How densely can bosons fill a Landau level with some angular momenta forbidden?

Spinless bosons occupy one Landau level of the infinite plane, with magnetic length 1, and m is a pair's relative angular momentum. We bound the greatest filling ν, in particles per flux quantum, at which (a) no pair has m = 0 or 6; (b) no pair has m = 0, 4 or 8; (c) no pair has m = 0, 2, 4, 6 or 8.

Ceilings on ν are rounded up, and ratios come from the printed numbers.

The guiding centres Rⱼ have a structure factor s = ⟨|Σⱼ exp(ik·Rⱼ)|²⟩/N ≥ 0, averaged over angles and without the mean density's peak. Write x = k² and [f] = ∫s f exp(−x/2) dx. A particle has on average aₘ = 2ν − 2(−1)ᵐ + [Lₘ] ≥ 0 partners of relative angular momentum m, with Laguerre's Lₘ(x). The statistics make aₘ = 0 for odd m. A nonnegative function has a nonnegative moment, and adding amplitudes until only ν is left caps ν. Interval arithmetic proves each inequality for all x ≥ 0.

(a) a₀ = a₆ = 0. Laughlin's Π(zᵢ − zⱼ)⁸ reaches ν = 1/8.
W = 0.868L₀ + 0.191L₁ − 0.033L₃ − 0.019L₄ − 0.008L₅ = 0.999 + 0.024x − 0.293x²/2 + 0.189x³/6 − 0.059x⁴/24 + 0.008x⁵/120 ≥ 0

x | 0.5 | 1 | 2 | 4 | 6.4 | 10 | 13.6
W | 0.978 | 0.906 | 0.676 | 0.206 | 0.001 | 0.172 | 0.383

So 0 ≤ [W] + 0.019a₄ = 1.398 − 1.998ν, and ν ≤ 0.6997.

(b) a₀ = a₄ = a₈ = 0. Laughlin's Π(zᵢ − zⱼ)¹⁰ reaches ν = 1/10.
W = 0.866L₀ + 0.201L₁ − 0.037L₃ − 0.024L₄ − 0.01L₅ + 0.002L₇ + 0.003L₈ = 1.001 + 0.018x − 0.229x²/2 − 0.005x³/6 + 0.206x⁴/24 − 0.2x⁵/120 + 0.098x⁶/720 − 0.026x⁷/5040 + 0.003x⁸/40320 ≥ 0

x | 0.5 | 1 | 2 | 4 | 5.9 | 10.7 | 15 | 21.8
W | 0.982 | 0.911 | 0.664 | 0.156 | 0.002 | 0.027 | 1.267 | 4.824

So 0 ≤ [W] = 1.378 − 2.002ν, and ν ≤ 0.6884.

(c) a₀ = a₂ = a₄ = a₆ = a₈ = 0. Laughlin's Π(zᵢ − zⱼ)¹⁰ reaches ν = 1/10.
W = 0.302L₀ + 0.203L₁ + 0.16L₂ + 0.115L₃ + 0.088L₄ + 0.059L₅ + 0.041L₆ + 0.022L₇ + 0.011L₈ = 1.001 − 2.003x + 3.008x²/2 − 3.263x³/6 + 2.538x⁴/24 − 1.383x⁵/120 + 0.503x⁶/720 − 0.11x⁷/5040 + 0.011x⁸/40320 ≥ 0

x | 0.5 | 1 | 1.5 | 2 | 5.1 | 7 | 11.5 | 15
W | 0.314 | 0.053 | 0.0005 | 0.026 | 0.002 | 0.136 | 0.078 | 3.460

So 0 ≤ [W] = 0.406 − 2.002ν, and ν ≤ 0.2028.

Optimized ceilings on ν follow, first from the pair constraints up to a given m, and last with one group of them left out.

Constraints | (a) | (b) | (c) | Time
m ≤ 6 | 0.6961 | – | – | 0.03 s
m ≤ 7 | 0.6948 | – | – | 0.03 s
m ≤ 8 | – | 0.6860 | 0.2001 | 0.03 s
m ≤ 11 | 0.6844 | 0.6792 | 0.1830 | 0.05 s
m ≤ 15 | 0.6779 | 0.6763 | 0.1781 | 0.07 s
m ≤ 19 | 0.6778 | 0.6760 | 0.1750 | 0.08 s
m ≤ 19 without the statistics' zeros | 1.0001 | 1.0001 | 1.0001 | –
m ≤ 19 without aₘ ≥ 0 | 0.6870 | 0.6788 | 0.1824 | –

So the greatest filling lies (a) between 1/8 and 0.6778, a ratio of 5.42; (b) between 1/10 and 0.6760, a ratio of 6.76; (c) between 1/10 and 0.1750, a ratio of 1.75. With pair constraints alone, the relaxations' optima begin with these uncertified amplitudes, where 0 means under 0.0005:

m | 0 | 2 | 4 | 6 | 8 | 10
(a) aₘ | 0 | 5.12 | 1.04 | 0 | 9.49 | 0
(b) aₘ | 0 | 5.18 | 0 | 4.58 | 0 | 8.21
(c) aₘ | 0 | 0 | 0 | 0 | 0 | 6.33